BC₂¹⁶⁺ as an isosceles triangle with an apex of 75°, lowest π state: a lower bound from the local energy, built term by term

An electron moves around these fixed nuclei, with positions (x, y, z) in bohr:
  1: charge 5 at (−0.98, 0, 0)
  2: charge 6 at (0.29, 0.97, 0)
  3: charge 6 at (0.29, −0.97, 0)
E is the lowest level that is odd in z. In atomic units, without the constant repulsion between the nuclei, H = −∇²/2 + V, where V is the sum over the nuclei of −(charge)/(distance from the nucleus). The lowest such state is χ = z times a positive function, as it has no nodes beyond those that its symmetry forces. Since ∇²χ = 0, ∇²(χf) = χΔf, where Δf = ∇²f + 2∇χ·∇f/χ.
A variational calculation with many Gaussians gives E ≈ −11.313 (computed). The task is to prove a lower bound without a basis set.

Terms that are alike share a coefficient, and are written as sums:
  Σ is over all the nuclei
  Σ_A is over nucleus 1
  Σ_B is over nuclei 2 and 3
  Σ_K is over the pairs (1, 2) and (1, 3), 1.6 apart
  Σ_L is over the pair (2, 3), 1.9 apart
Inside a sum, a is the electron's distance from the first nucleus and b from the second. So |∇a| = 1 and Δa = 4/a, and c = ∇a·∇b is the cosine of the angle between the directions to the two nuclei. Also r² = x² + y² + z².

The local energy of φ = χ exp(−S) is
  W = Hφ/φ = V + ΔS/2 − |∇S|²/2.
For any state ψ of this symmetry, integration by parts gives ⟨ψ|H − W|ψ⟩ = ∫|∇ψ − ψ∇φ/φ|²/2 ≥ 0, so E ≥ inf W (Barta's inequality). Here S must be finite inside the region. It may have cusps, but no kink across a surface, which would add a delta function to W. W is concave in the coefficients of S, so optimizing them is a convex problem with one constraint for each configuration, and only a few constraints are active. Adding a multiple of f to S changes W at the rate Δf/2 − ∇S·∇f. It can raise the best bound by at most its coefficient times the sum of these rates, weighted by the active constraints' Lagrange multipliers. Limits are for ε → 0⁺. Where W diverges, the constraint is that its leading coefficient is not negative, and the rates are those of that coefficient. The rates use the printed coefficients. Multipliers and optimized values are only computed. The multipliers add up to 1, apart from those where W diverges, and negligible ones are left out. “Proved” means that W ≥ the bound was verified for all configurations by interval arithmetic on boxes, with 1/r as a coordinate far away, and with each pole bounded through its coefficient. Proved bounds are rounded down, and the gaps and their percentages come from the bounds and E as printed.

Start with S = α Σ_A(a) + β Σ_B(a), a product of orbitals on all the nuclei. W's poles at the nuclei must not be negative, so α ≥ 5/2 and β ≥ 3. But far away all the ∇a are parallel, so |∇S|² tends to at least 289/4, and the best bound is only −289/8. S needs each cusp only near its own nucleus.

Each new term comes from a scan of simple ones, with additive constants sized from the variational calculation. Every candidate in turn is added, with all the coefficients roughly optimized, and one is picked by how close its bound comes to the computed E, with a penalty for a long formula. The other candidates shown are sampled afterwards, favouring those that gain, but leaving out any that beat it or nearly tie. Pairs of the candidates shown are tried too, though some may be skipped. A pair is kept only if it looks clearly better than those tried that include the term picked and have no tiny coefficient. The search also tries dropping a term that it added earlier, or changing any additive constant in it. These tries are reported only when they are adopted.

Round 1. About 180 candidates are tried for a term γf, including these:
  f = (x³ − 3xy²)/(0.5 + r²)², Δf = −44x³/(0.5 + r²)³ + 132xy²/(0.5 + r²)³ + 24r²x³/(0.5 + r²)⁴ − 72r²xy²/(0.5 + r²)⁴.
  f = ln(Σ(a)), for which, with m for the sum, ∇m = Σ((1)∇a), Δm = Σ(4/a) and Δf = Δm/m − |∇m|²/m².
  f = ln(Σ(exp(−1.5a))), for which, with m for the sum, ∇m = Σ((−1.5 exp(−1.5a))∇a), Δm = Σ((2.25 − 6/a) exp(−1.5a)) and Δf = Δm/m − |∇m|²/m².
  f = Σ_L(ab/(a + b)), Δf = Σ_L(4a/(b(a + b)) + 4b/(a(a + b)) + 2c/(a + b) − 2a(3 + c)/(a + b)² − 2b(3 + c)/(a + b)² + 4ab(1 + c)/(a + b)³).
  f = ln(0.7 Σ_A(exp(−4a)) + Σ_B(exp(−4a))).
  f = Σ_L(ln(2 + ab)), Δf = Σ_L(4a/(b(2 + ab)) + 4b/(a(2 + ab)) + 2c/(2 + ab) − a²/(2 + ab)² − b²/(2 + ab)² − 2abc/(2 + ab)²).
With all the coefficients optimized again:
  f | best γ | bound
  (x³ − 3xy²)/(0.5 + r²)² | no gain (meaning under about 1% of what is left to gain)
  ln(Σ(a)) | 3.9 | −31.76
  ln(Σ(exp(−1.5a))) | −2.1 | −11.65
  Σ_L(ab/(a + b)) | 5.3 | −18.10
  ln(0.7 Σ_A(exp(−4a)) + Σ_B(exp(−4a))) | −0.57 | −12.99
  Σ_L(ln(2 + ab)) | 6.0 | −17.96
Keep ln(Σ(exp(−1.5a))), so that S = α Σ_A(a) + β Σ_B(a) + γ ln(Σ(exp(−1.5a))).
With γ = −2.14, β = 0.33 and α = 0.1, E ≥ −11.66 is proved, which leaves a gap of 0.35 to the computed E.
At the optimum, the active constraints are:
  (1) (−0.2, 0, 0.7), 1.0 from nucleus 1: multiplier 0.7
  (2) (0.03, 1.34, 0), 0.45 from nucleus 2: multiplier 0.3

Round 2. About 170 candidates are tried for a term δf, including these:
  f = Σ_L(ab/(a + b)).
  f = z²/(2 + r²)², Δf = 6/(2 + r²)² − 36z²/(2 + r²)³ + 24r²z²/(2 + r²)⁴.
  f = Σ_L(1/(a² + b²)), Δf = Σ_L(−20/(a² + b²)² + 8a²/(a² + b²)³ + 8b²/(a² + b²)³ + 16abc/(a² + b²)³).
  f = Σ_K(ln(2 + (a − b)²)), Δf = Σ_K(8(a − b)/(a(2 + (a − b)²)) − 8(a − b)/(b(2 + (a − b)²)) + 4(1 − c)/(2 + (a − b)²) + 8(a − b)²(c − 1)/(2 + (a − b)²)²).
  f = x²/(0.5 + r²), Δf = 2/(0.5 + r²) − 18x²/(0.5 + r²)² + 8r²x²/(0.5 + r²)³.
With all the coefficients optimized again:
  f | rates at (1), (2) | weighted sum | best δ | bound
  Σ_L(ab/(a + b)) | −0.053, 0.37 | 0.074 | 0.53 | −11.63
  z²/(2 + r²)² | −0.32, 0.21 | −0.16 | −0.25 | −11.63
  Σ_L(1/(a² + b²)) | −0.018, 0.47 | 0.13 | 0.12 | −11.64
  Σ_K(ln(2 + (a − b)²)) | 1.7, −1.9 | 0.62 | 0.20 | −11.53
  x²/(0.5 + r²) | 0.88, 0.47 | 0.76 | 0.13 | −11.56
Keep Σ_K(ln(2 + (a − b)²)), so that S = α Σ_A(a) + β Σ_B(a) + γ ln(Σ(exp(−1.5a))) + δ Σ_K(ln(2 + (a − b)²)).
With δ = 0.2, γ = −2.42, β = 0.13 and α = 0.03, E ≥ −11.54 is proved, which leaves a gap of 0.23.
At the optimum, the active constraints are:
  (1) (−0.15, 1.27, 0), 0.53 from nucleus 2: multiplier 0.41
  (2) (−0.2, 0, 0.7), 1.0 from nucleus 1: multiplier 0.29
  (3) (0.4, 0, 0.56), 1.1 from nuclei 2 and 3: multiplier 0.27
  (4) (0.8, 0.4, 0), 0.76 from nucleus 2: multiplier 0.03

Round 3. About 170 candidates are tried for a term ηf, including these:
  f = ln(Σ(1/(0.3 + a²))), for which, with m for the sum, ∇m = Σ((−2a/(0.3 + a²)²)∇a), Δm = Σ(8a²/(0.3 + a²)³ − 10/(0.3 + a²)²) and Δf = Δm/m − |∇m|²/m².
  f = z²/(2 + r²), Δf = 6/(2 + r²) − 18z²/(2 + r²)² + 8r²z²/(2 + r²)³.
  f = ln(Σ(1/(3 + a²))), for which, with m for the sum, ∇m = Σ((−2a/(3 + a²)²)∇a), Δm = Σ(8a²/(3 + a²)³ − 10/(3 + a²)²) and Δf = Δm/m − |∇m|²/m².
  f = Σ_K((a − b)²/(a + b)²), Δf = Σ_K(8(a − b)/(a(a + b)²) − 8(a − b)/(b(a + b)²) + 4(1 − c)/(a + b)² − 8(a − b)²/(a(a + b)³) − 8(a − b)²/(b(a + b)³) + 12(1 + c)(a − b)²/(a + b)⁴).
With all the coefficients optimized again:
  f | rates at (1), (2), (3), (4) | weighted sum | best η | bound
  ln(Σ(1/(0.3 + a²))) | −0.41, 0.55, 0.35, 0.39 | 0.098 | 0.17 | −11.523
  z²/(2 + r²) | 0.83, −0.47, 0.12, 1.1 | 0.27 | 0.087 | −11.523
  ln(Σ(1/(3 + a²))) | −0.0022, −0.16, −0.18, −0.11 | −0.099 | −0.93 | −11.485
  Σ_K((a − b)²/(a + b)²) | 0.29, 0.70, 0.20, −0.078 | 0.37 | 0.070 | −11.510
Keep ln(Σ(1/(3 + a²))), so that S = α Σ_A(a) + β Σ_B(a) + γ ln(Σ(exp(−1.5a))) + δ Σ_K(ln(2 + (a − b)²)) + η ln(Σ(1/(3 + a²))).
With η = −0.9, δ = 0.25, γ = −2.43, β = 0 and α = −0.16, E ≥ −11.492 is proved, which leaves a gap of 0.18.
At the optimum, the active constraints are:
  (1) (−0.45, 0, 0.83), 0.98 from nucleus 1: multiplier 0.58
  (2) (−0.04, 1.12, 0), 0.36 from nucleus 2: multiplier 0.23
  (3) (0.6, 0, 0.6), 1.2 from nuclei 2 and 3: multiplier 0.19

Round 4. About 160 candidates are tried for a term ζf, including these:
  f = Σ_L((a − b)⁴), Δf = Σ_L(16(a − b)³/a − 16(a − b)³/b + 24(1 − c)(a − b)²).
  f = ln(Σ(a)).
  f = Σ_B(1/(0.5 + a²)), Δf = Σ_B(8a²/(0.5 + a²)³ − 10/(0.5 + a²)²).
  f = ln(0.2 Σ_A(exp(−4a)) + Σ_B(exp(−4a))).
  f = Σ_B(1/(2 + a²)), Δf = Σ_B(8a²/(2 + a²)³ − 10/(2 + a²)²).
The rates are left out, because not all their weighted sums are reliable.
With all the coefficients optimized again:
  f | best ζ | bound
  Σ_L((a − b)⁴) | −0.0034 | −11.444
  ln(Σ(a)) | −0.44 | −11.430
  Σ_B(1/(0.5 + a²)) | no gain
  ln(0.2 Σ_A(exp(−4a)) + Σ_B(exp(−4a))) | 0.013 | −11.473
  Σ_B(1/(2 + a²)) | 0.40 | −11.475
Keep ln(Σ(a)), so that S = α Σ_A(a) + β Σ_B(a) + γ ln(Σ(exp(−1.5a))) + δ Σ_K(ln(2 + (a − b)²)) + η ln(Σ(1/(3 + a²))) + ζ ln(Σ(a)).
With ζ = −0.44, η = −0.8, δ = 0.24, γ = −2.41, β = 0.143 and α = −0.013, E ≥ −11.433 is proved, which leaves a gap of 0.12.
At the optimum, the active constraints are:
  (1) (−0.47, 0, 0.96), 1.1 from nucleus 1: multiplier 0.33
  (2) (−0.09, 1.19, 0), 0.44 from nucleus 2: multiplier 0.27
  (3) (0.8, 0.3, 0.7), 1.1 from nucleus 2: multiplier 0.24
  (4) (−0.24, 0, 0), 0.74 from nucleus 1: multiplier 0.16
  (5) (0.29 + ε, 0.97, 0), on nucleus 2: εW → 2β − 2.62γ − 1.4δ + 0.565ζ − 6 (to three digits), multiplier 0.026

Round 5. About 160 candidates are tried for a term κf, including these:
  f = Σ_L(ln(2 + ab)).
  f = x²/(0.2 + r²), Δf = 2/(0.2 + r²) − 18x²/(0.2 + r²)² + 8r²x²/(0.2 + r²)³.
  f = ln(Σ(1/(0.3 + a)⁴)), for which, with m for the sum, ∇m = Σ((−4/(0.3 + a)⁵)∇a), Δm = Σ(20/(0.3 + a)⁶ − 16/(a(0.3 + a)⁵)) and Δf = Δm/m − |∇m|²/m².
  f = Σ_L((a − b)⁴).
  f = Σ_K(ln(a + b)), Δf = Σ_K(4/(a(a + b)) + 4/(b(a + b)) − 2(1 + c)/(a + b)²).
  f = (x³ − 3xy²)/(2 + r²)², Δf = −44x³/(2 + r²)³ + 132xy²/(2 + r²)³ + 24r²x³/(2 + r²)⁴ − 72r²xy²/(2 + r²)⁴.
  f = ln(0.2 Σ_A(exp(−4a)) + Σ_B(exp(−4a))).
With all the coefficients optimized again:
  f | rates at (1), (2), (3), (4), (5) | weighted sum | best κ | bound
  Σ_L(ln(2 + ab)) | −0.58, 0.72, −0.47, 1.1, 1.9 | 0.12 | 0.19 | −11.409
  x²/(0.2 + r²) | 0.53, 0.38, −1.4, −2.7, 0 | −0.49 | −0.0042 | −11.428
  ln(Σ(1/(0.3 + a)⁴)) | 3.63, −3.84, 3.78, −1.89, −26.6 | 0.074 | no gain
  Σ_L((a − b)⁴) | 0, −58, 2.6, 0, −58 | −17 | −0.0031 | −11.391
  Σ_K(ln(a + b)) | −1.32, 0.512, −1.59, 4.39, 1.25 | 0.056 | 0.063 | −11.426
  (x³ − 3xy²)/(2 + r²)² | 0.044, −0.94, −0.41, 0.021, 0 | −0.33 | −0.11 | −11.410
  ln(0.2 Σ_A(exp(−4a)) + Σ_B(exp(−4a))) | 6.3, −6.0, 4.5, −0.37, −8.0 | 1.3 | 0.011 | −11.421
Keep Σ_L((a − b)⁴), so that S = α Σ_A(a) + β Σ_B(a) + γ ln(Σ(exp(−1.5a))) + δ Σ_K(ln(2 + (a − b)²)) + η ln(Σ(1/(3 + a²))) + ζ ln(Σ(a)) + κ Σ_L((a − b)⁴).
With κ = −0.003, ζ = −0.45, η = −0.77, δ = 0.2, γ = −2.268, β = 0.215 and α = 0.07, E ≥ −11.394 is proved, which leaves a gap of 0.081.

In all, S = 0.07 Σ_A(a) + 0.215 Σ_B(a) − 2.268 ln(Σ(exp(−1.5a))) + 0.2 Σ_K(ln(2 + (a − b)²)) − 0.77 ln(Σ(1/(3 + a²))) − 0.45 ln(Σ(a)) − 0.003 Σ_L((a − b)⁴)
gives E ≥ −11.394. The gap is 0.72% of the binding energy, −E.